Testing the harmonic approximation for a soft Coulomb potential on the line

(a) A particle on the line has H = −d²/dx² + V with V = −1/√(1 + x²) − 1/(1 + x²)^(3/2) (ħ²/2m = 1). E₀ is its lowest energy. Let C be the estimate of E₀ from the harmonic approximation at the minimum of V. Prove or refute the claim E₀ ≥ C.
(b) As in (a), with V = −1/√(1 + x²) − 4/(1 + x²)^(3/2).
(c) As in (a), with V = −1/√(1 + x²) − 10/(1 + x²)^(3/2).

Bounds are rounded outwards (lower ones down, upper ones up), and in the proof C is rounded towards E₀. Gaps and percentages come from the rounded numbers as printed.

(a) The ground state has no node, so work among even states. Put y = 1/√(1 + x²) ∈ (0, 1], so that y′ = −xy³, x² = 1/y² − 1 and V = −y − y³.

V is least at x = 0, where V ≈ −2 + 2x², a 1-dimensional oscillator. So C = −2 + √2 > −0.586.

Take ψ = φ = y², so that ψ′/φ = −2xy². Averaging over the normalized φ², ⟨yⁿ⁺²⟩/⟨yⁿ⟩ = (n + 3)/(n + 4) and ⟨y⟩ = 8/(3π) (a ratio of beta functions), so ⟨y⟩ = 8/(3π), ⟨y²⟩ = 3/4, ⟨y³⟩ = 32/(15π) and ⟨y⁴⟩ = 5/8. Then
  kinetic = ⟨4y² − 4y⁴⟩ = 3 − 5/2 = 1/2
  potential = ⟨−y − y³⟩ = −8/(3π) − 32/(15π) = −24/(5π)
and E₀ ≤ 1/2 − 24/(5π) < −1.027. That is less than C, so the claim is false.

A valid lower bound. For real W(x), integrating ‖ψ′ + Wψ‖² by parts gives H = A†A + U, with A = d/dx + W and U = V + W′ − W². As A†A ≥ 0, E₀ ≥ inf U, and a number lies under U if the difference can be written with no negative term. With W = axy, U = −a² − y + a²y² + (a − 1)y³, and inf U is largest near a = 0.873. For W = 7xy/8,
  W′ = 7y³/8 and W² = 49/64 − 49y²/64
  U = −49/64 − y + 49y²/64 − y³/8
  U + 57/50 = 599/1600 − y + 49y²/64 − y³/8 = (y − 4/5)²(133/320 − y/8) + (3/20)(y − 17/20)² ≥ 0
so E₀ ≥ −57/50 = −1.14.

So −1.140 ≤ E₀ ≤ −1.027, a gap of 13% of the zero-point energy (0.877). Numerically (uncertified) E₀ ≈ −1.1227. On the same scale the lower bound misses it by 2.0%, and the upper by 11%. C ≈ −0.5858 lies above the numerical E₀ by 61% of that scale.

(b) Put y = 1/√(1 + x²) ∈ (0, 1], so that y′ = −xy³, x² = 1/y² − 1 and V = −y − 4y³.

V is least at x = 0, where V ≈ −5 + (13/2)x², a 1-dimensional oscillator. So C = −5 + √(13/2) = √26/2 − 5 > −2.451.

Take ψ = φ = y^(5/2), so that ψ′/φ = −5xy²/2. Averaging over the normalized φ², ⟨yⁿ⁺²⟩/⟨yⁿ⟩ = (n + 4)/(n + 5) and ⟨y⟩ = 9π/32 (a ratio of beta functions), so ⟨y⟩ = 9π/32, ⟨y²⟩ = 4/5, ⟨y³⟩ = 15π/64 and ⟨y⁴⟩ = 24/35. Then
  kinetic = ⟨25y²/4 − 25y⁴/4⟩ = 5 − 30/7 = 5/7
  potential = ⟨−y − 4y³⟩ = −9π/32 − 15π/16 = −39π/32
and E₀ ≤ 5/7 − 39π/32 < −3.114. That is less than C, so the claim is false.

A valid lower bound. With W = axy, U = −a² − y + a²y² + (a − 4)y³, and inf U is largest near a = 1.77. For W = 53xy/30,
  W′ = 53y³/30 and W² = 2809/900 − 2809y²/900
  U = −2809/900 − y + 2809y²/900 − 67y³/30
  U + 97/30 = 101/900 − y + 2809y²/900 − 67y³/30 = (1 − y)[(67/30)(y − 1/5)² + 103/4500 + y/180] ≥ 0
so E₀ ≥ −97/30 > −3.234.

So −3.234 ≤ E₀ ≤ −3.114, a gap of 6.5% of the zero-point energy (1.85). Numerically (uncertified) E₀ ≈ −3.1469. On the same scale the lower bound misses it by 4.7%, and the upper by 1.8%. C ≈ −2.4505 lies above the numerical E₀ by 38% of that scale.

(c) Put y = 1/√(1 + x²) ∈ (0, 1], so that y′ = −xy³, x² = 1/y² − 1 and V = −y − 10y³.

V is least at x = 0, where V ≈ −11 + (31/2)x², a 1-dimensional oscillator. So C = −11 + √(31/2) = √62/2 − 11 > −7.063.

Take ψ = φ = y^(7/2), so that ψ′/φ = −7xy²/2. Averaging over the normalized φ², ⟨yⁿ⁺²⟩/⟨yⁿ⟩ = (n + 6)/(n + 7) and ⟨y⟩ = 75π/256 (a ratio of beta functions), so ⟨y⟩ = 75π/256, ⟨y²⟩ = 6/7, ⟨y³⟩ = 525π/2048 and ⟨y⁴⟩ = 16/21. Then
  kinetic = ⟨49y²/4 − 49y⁴/4⟩ = 21/2 − 28/3 = 7/6
  potential = ⟨−y − 10y³⟩ = −75π/256 − 2625π/1024 = −2925π/1024
and E₀ ≤ 7/6 − 2925π/1024 < −7.807. That is less than C, so the claim is false.

A valid lower bound. With W = x(ay + by²), U = −a² − (2ab + 1)y + (a² − b² − b)y² + (2ab + a − 10)y³ + (b² + 2b)y⁴, and inf U is largest near a = 2.65 and b = 0.513. For W = x(66y/25 + 13y²/25),
  W′ = −13y²/25 + 66y³/25 + 26y⁴/25 and W² = 4356/625 + 1716y/625 − 4187y²/625 − 1716y³/625 − 169y⁴/625
  U = −4356/625 − 2341y/625 + 3862y²/625 − 2884y³/625 + 819y⁴/625
  U + 7841/1000 = (y − 11/12)²[(819/625)(y − 395/468)² + 52231/585000] + (10361/864000 − 71y/6000) ≥ 0
so E₀ ≥ −7841/1000 = −7.841.

So −7.841 ≤ E₀ ≤ −7.807, a gap of 1.1% of the zero-point energy (3.16). Numerically (uncertified) E₀ ≈ −7.8390. On the same scale the lower bound misses it by 0.063%, and the upper by 1.0%. C ≈ −7.0630 lies above the numerical E₀ by 25% of that scale.